Boundary terms in a cluster bound for the periodic Anderson model on the triangular lattice at n = 13/6

Spin-½ electrons move on an infinite two-dimensional lattice. Each site i also has a second orbital, labelled i′. The bond vectors, in the lattice basis, are (1,0), (0,1), (1,1). Each site has six bonds.

  H = −Σ_bonds t T_ij + Σ_sites [U₂ d_i′ + ε′ n_i′ − v T_ii′],

with T_ij = Σ_σ (c†_iσ c_jσ + h.c.), n_i = n_i↑ + n_i↓ and d_i = n_i↑ n_i↓. Here t = 1, U₂ = 2, ε′ = −1 and v = 1. There are n = 13/6 electrons per site, and e is the ground-state energy per site.

Take the cluster 00 01 10, with sites numbered 1 to 3 in that order. Sites are named by position, so 10 is the site at (1,0). Which equalities between the means of equivalent operators raise its lower bound on e most, starting from equal weights?

Bounds are rounded outwards (lower ones down, upper ones up). Gaps and percentages come from the printed numbers.

Averaging a ground state over the lattice's symmetries keeps its energy and gives equivalent terms equal means. So if a cluster operator h has the same total coefficient, for each type of term, as one cell of H − μ Σ (n_i + n_i′), then e − (13/6)μ = ⟨h⟩, which is at least the lowest level λ of h over all sectors of particle number and Sᶻ. Each bound has its own best μ, and a cluster's means refer to a mixture of the lowest states of h with the right density. The cluster has the bonds 12 13. Equal weights give
  h = −(1/3)(T_11′ + T_22′ + T_33′) − 1.5(T_12 + T_13) + (2/3)(d_1′ + d_2′ + d_3′) − (1/3)(n_1′ + n_2′ + n_3′) − μ[(1/3)(n_1 + n_1′ + n_2 + n_2′ + n_3 + n_3′)],
and e ≥ −5.7540 at μ ≈ 0.42. The largest sector has 400 states. Some of the means that should agree are (uncertified)
  d_1′ 0.044, d_2′ 0.225;
  n_1′ 1.026, n_2′ 1.145;
  T_11′ 0.352, T_22′ 1.094;
  n_1 1.011, n_2 1.087.

Upper bounds come from trial states. Uncorrelated sites, filled at random so as to minimize just the on-site terms, have energy about −2.4043. A Hartree–Fock state (local spins up to 0.21 per orbital, a net spin of 0.08 per site) gives e ≤ −3.4655. Separate strips holding 2/3 of the bonds, in matrix-product states of bond dimension 50, give e ≤ −3.2413. A gap is the distance from a lower bound to −3.4655, relative to the energy −2.4043 + 3.4655 = 1.0612 gained over the uncorrelated sites.

If operators F and G are equivalent in the lattice, a multiple of F − G may be added to h, and the best one forces ⟨F⟩ = ⟨G⟩. Below, operators are averaged over the permutations generated by (2 3). We write S_i for the spin at i, X_ij = Σ_σ (c†_iσ c_jσ + h.c.) n_i,−σ and Y_ij = Σ_σ (c†_iσ c_jσ + h.c.)(n_i,−σ − n_j,−σ)². For the five types of operator whose means disagree most, among simple ones on up to three orbitals, imposing just the most violated relation gives
  n_1 T_22′ − n_2 T_11′, with mean 0.757: e ≥ −5.6373;
  T_22′ − T_11′, with mean 0.742: e ≥ −5.5614;
  n_1′ T_22′ − n_2′ T_11′, with mean 0.733: e ≥ −5.6285;
  Y_22′ − Y_11′, with mean 0.537: e ≥ −5.5934;
  X_2′2 − X_1′1, with mean 0.497: e ≥ −5.6593.
Each step below makes such trials and keeps the best, reoptimizing all coefficients. An arrow is a translation, and ~ another symmetry.
step | F | G | their sites | ⟨F⟩, ⟨G⟩ before | both after | lower bound | its rise as a share of the starting gap
1 | T_22′ | T_11′ | 01 → 00 | 1.094, 0.352 | 0.632 | −5.5614 | 8.4%
2 | n_2 | n_1 | 01 → 00 | 1.219, 1.000 | 1.101 | −5.5263 | 1.5%
3 | n_2 S_1·S_1′ | n_1 S_2·S_2′ | 01 00 ~ 00 01 | −0.054, −0.182 | −0.067 | −5.5069 | 0.8%
4 | X_1′2 | X_2′1 | 00 01 ~ 01 00 | 0.168, 0.031 | 0.082 | −5.4864 | 0.9%
5 | T_12′ | T_1′2 | 00 01 ~ 00 01 | 0.058, −0.096 | −0.029 | −5.4502 | 1.6%
6 | n_1 d_1′ | n_2 d_2′ | 00 → 01 | 0.139, 0.042 | 0.067 | −5.4442 | 0.3%
7 | X_2′2 | X_1′1 | 01 → 00 | 0.468, 0.351 | 0.381 | −5.4367 | 0.3%
8 | X_1′2′ | X_2′1′ | 00 01 ~ 01 00 | −0.139, −0.245 | −0.196 | −5.4346 | 0.1%
9 | X_22′ | X_11′ | 01 → 00 | 0.349, 0.314 | 0.318 | −5.4334 | 0.1%

At step 5 the largest mismatch, 0.165 between n_1′ T_12′ and n_2′ T_1′2, would have gained 0.0159, against 0.0362 for the one kept. Steps 3, 4, 5, 6, 7, 8 and 9 bring in operators that h did not contain. Rounded to three decimals, the final certificate, at μ = 0.501, adds to h
  0.477(T_22′ − T_11′) + 0.332(n_2 − n_1) + 0.093(n_2 S_1·S_1′ − n_1 S_2·S_2′) + 0.761(X_1′2 − X_2′1) + 0.509(T_12′ − T_1′2) + 0.233(n_1 d_1′ − n_2 d_2′) + 0.069(X_2′2 − X_1′1) + 0.034(X_1′2′ − X_2′1′) + 0.067(X_22′ − X_11′).
With 0, 1, 2, … electrons the lowest levels are about 0.00, −2.73, −5.45, −5.97, −6.478, −6.519, −6.519, −6.519, −6.519, −6.507, −6.501, −4.32, −2.00. The proved minimum gives e ≥ −6.5195 + 0.501 × 13/6 = −5.4340. A separate certificate, not shown, has less rounded coefficients, and its own minimum over all particle numbers gives −5.4334.

Optimizing the weights of H's terms imposes 4 relations and gives −5.5073. Whole families (on any orbitals, primed or not), with P_ij = c†_i↑ c†_i↓ c_j↓ c_j↑ + h.c., S_ij = ½ c†_i σ c_j + h.c. (σ being the Pauli matrices) and R_kij = c†_k↑ c†_k↓ (c_i↓ c_j↑ + c_j↓ c_i↑) + h.c., add to that:
family | more relations | lower bound | share of that gap closed
+ X_ij | 6 | −5.4665 | 2.0%
+ d_k T_ij | 6 | −5.4818 | 1.2%
+ d_k S_i·S_j | 6 | −5.4909 | 0.8%
+ S_i·S_j | 2 | −5.4916 | 0.8%
+ n_k S_i·S_j | 6 | −5.4922 | 0.7%
+ P_ij | 2 | −5.4945 | 0.6%
+ n_i d_j | 6 | −5.4995 | 0.4%
+ n_i n_j | 2 | −5.4998 | 0.4%
+ n_k n_i n_j | 2 | −5.5007 | 0.3%
+ n_k T_ij | 6 | −5.5020 | 0.3%
+ Y_ij | 2 | −5.5032 | 0.2%
+ d_i d_j | 2 | −5.5033 | 0.2%
+ R_kij | 6 | −5.5053 | 0.1%
+ S_k·S_ij | 6 | −5.5057 | 0.1%
+ d_i | 1 | −5.5061 | 0.1%
+ the families on up to two orbitals together | 24 | −5.4272 | 3.9%
+ the families on up to three orbitals together | 62 | −5.4203 | 4.3%
The first eight families' largest mismatches at the optimized weights are X_1′2 0.183 against X_2′1 0.006; d_2′ T_12 0.090 against d_1′ T_12 0.055; d_2 S_1′·S_2′ −0.031 against d_1 S_1′·S_2′ −0.069; S_1·S_1′ −0.048 against S_2·S_2′ −0.140; n_2′ S_1·S_1′ −0.050 against n_1′ S_2·S_2′ −0.150; P_12′ −0.00005 against P_1′2 −0.020; n_2′ d_1 0.331 against n_1′ d_2 0.305; n_1 n_2′ 1.171 against n_1′ n_2 1.150.
The family T_ij, with one relation, gains next to nothing alone and has no row. The last row took 5 s from a warm start, and the nine chosen relations reach 96% of its gain over their starting point.

The gap 1.9548 of the best bound splits among the terms of H by the difference of their uncertified means:
term | coefficient per site | mean in the bound | in the best trial state | part of the gap
d_i′ | 2 | 0.0852 | 0.3245 | 0.479
n_i′ | −1 | 1.0617 | 1.2022 | −0.141
T_ii′ | −1 | 0.5458 | 1.3029 | −0.757
T_ij | −3 | 1.3277 | 0.5365 | 2.374

Result: −5.4203 ≤ e ≤ −3.4655, a gap of 184%. The lower bound comes from adding the families on up to three orbitals together, by a separate certificate that is not shown.